Exactly solvable pieces for the SU(3) Heisenberg model on the columnar dimer square lattice, J = (2/3, 1/2, 1)

SU(3) spins, each with three colours, sit on the infinite columnar dimer square lattice. Its 2D cell has two sites (A1, A2), and A2(−1,0) is A2 shifted by (−1,0) cells. Each cell's four bonds form three symmetry classes:
class 1, J₁ = 2/3: A1–A2 (making dimers)
class 2, J₂ = 1/2: A1–A2(−1,0) (making dimers)
class 3, J₃ = 1: A1–A1(0,1), A2–A2(0,1) (making chains)
H = Σ J Pᵢⱼ counts each bond once, and Pᵢⱼ swaps two sites' colours. Bound the ground-state energy per site, e.

Decimal bounds are rounded outwards (lower ones down, upper ones up). Gaps and percentages come from the printed numbers.

Let pₖ be the mean of ⟨P⟩ over class k. The classes have 1/2, 1/2 and 1 bonds per site, so e = (1/3)p₁ + (1/4)p₂ + p₃. An operator inequality on a small piece, averaged over its symmetry copies, constrains p₁, p₂ and p₃ in any state. Minimizing e under such constraints gives a lower bound. A piece's sites are numbered as listed. The sum C of all swaps within a set equals Σ (column − row) over the boxes of its Young diagram, which has at most three rows, and subsets' diagrams combine by the Littlewood–Richardson rule. Diagrams are given by row lengths, in the order of the C terms.

Single bonds allow −1 ≤ p₁, p₂, p₃ ≤ 1, so e ≥ −19/12, with the optimum p = (−1, −1, −1).

Stars.
(a) On the three-arm star {A1, A2, A1(0,1), A1(0,−1)}, P₁₂+P₁₃+P₁₄ = C(1…4) − C(2…4) has minimum −2, at [2,1,1] [2,1] (C = −2, 0), and next −1, at [3,1] [3] (C = 2, 3). Its bonds 1–2 (class 1) and 1–3, 1–4 (class 3) give p₁ + 2p₃ ≥ −2, which the last optimum's −3 violates.
(b) The three-arm star {A1, A1(0,1), A1(0,−1), A2(−1,0)} has the levels of (a). Its bonds 1–4 (class 2) and 1–2, 1–3 (class 3) give p₂ + 2p₃ ≥ −2, which the last optimum's −3 violates.
(c) On the four-arm star {A1, A2, A1(0,1), A1(0,−1), A2(−1,0)}, P₁₂+P₁₃+P₁₄+P₁₅ = C(1…5) − C(2…5) has minimum −2, at [2,2,1] [2,2] (C = −2, 0) and [3,1,1] [3,1] (C = 0, 2), and next −1, at [4,1] [4] (C = 5, 6). Its bonds 1–2 (class 1), 1–5 (class 2) and 1–3, 1–4 (class 3) give p₁ + p₂ + 2p₃ ≥ −2, which the last optimum's −4 violates.
By (a), (b) and (c), e = (1/4)(p₁ + 2p₃) + (1/6)(p₂ + 2p₃) + (1/12)(p₁ + p₂ + 2p₃) ≥ −1/2 − 1/3 − 1/6 = −1, now at p = (0, 0, −1).

Complete multipartite pieces.
(d) On the square {A1, A2(0,1), A2, A1(0,1)} (opposite corners first), P₁₃+P₁₄+P₂₃+P₂₄ = C(1…4) − C(3,4) − C(1,2) has minimum −2, at [2,1,1] [2] [1,1] (C = −2, 1, −1) and [2,2] [2] [2] (C = 0, 1, 1), up to swapping like groups of sites, and next 0, for example at [2,1,1] [1,1] [1,1] (C = −2, −1, −1). Its bonds 1–3, 2–4 (class 1) and 1–4, 2–3 (class 3) give 2p₁ + 2p₃ ≥ −2, which the last optimum's −2 just meets.
They gain nothing, as p = (0, 0, −1) still satisfies both inequalities kept for these pieces. The other is 2p₂ + 2p₃ ≥ −2, from equal weights on the square {A1, A2(−1,1), A1(0,1), A2(−1,0)} (opposite corners first).

Trial states give upper bounds.
A group of n sites, antisymmetrized in n colours, has P = −1 inside. Between groups of n and m sites with s colours in common, ⟨P⟩ = s/(nm).
Colour {A1} with 1, {A2, A2(0,−1)} with 2,3, {A1(0,1), A1(0,2)} with 2,3 and {A2(0,1)} with 1, and repeat by (1,0) and (0,3). Then p₁ = (2 × 0 + 1/2)/3 = 1/6, p₂ = (2 × 0 + 1/2)/3 = 1/6 and p₃ = (2 × (−1) + 4 × 0)/6 = −1/3, so e ≤ −17/72 < −0.2361.
Colour {A1, A1(0,1), A1(0,−1)} with 1,2,3 and {A2, A2(0,1), A2(0,−1)} with 1,2,3, and repeat by (1,0) and (0,3). Then p₁ = 1/3, p₂ = 1/3 and p₃ = (4 × (−1) + 2 × 1/3)/6 = −5/9, so e ≤ −13/36 < −0.3611.
Random colours have e = 19/36, and the second state gains 8/9 on that.

Each row keeps the pieces above it, except in the last column. Gaps run from the exact fractions above to the −13/36 of the second state, relative to that gain.
pieces added | inequalities kept for these pieces (the strongest for each left side) | e ≥ | gap | e ≥ from these and single bonds
single bonds | 6 | −1.5834 | 138% | −1.5834
stars | 8 | −1.0000 | 72% | −1.0000
complete multipartite pieces | 2 | −1.0000 | 72% | −1.0000
The last column also rests on:
  for complete multipartite pieces, e = (5/12)p₃ + (1/6)(2p₁ + 2p₃) + (1/8)(2p₂ + 2p₃) ≥ −5/12 − 1/3 − 1/4 = −1
Of the inequalities kept in all rows together, five aren't printed above, as no bound in the table needs them.

So −1.0000 ≤ e ≤ −0.3611. The second state leaves slack 11/9 in (a), 11/9 in (b) and 14/9 in (c). Multiplied by 1/4, 1/6 and 1/12, that is 48%, 32% and 20% of the gap of 23/36. With e ≤ −13/36, single bonds and the lettered inequalities force p₃ ≤ 0.223.

Varying J₂ alone also uses:
  2p₂ + 2p₃ ≥ −2, as above
The bound is then a broken line:
J₂ | optimal p | e ≥
0 to 4/3 | (0, 0, −1) | −1
4/3 to 2 | (−1, −1, 0) | −1/3 − (1/2)J₂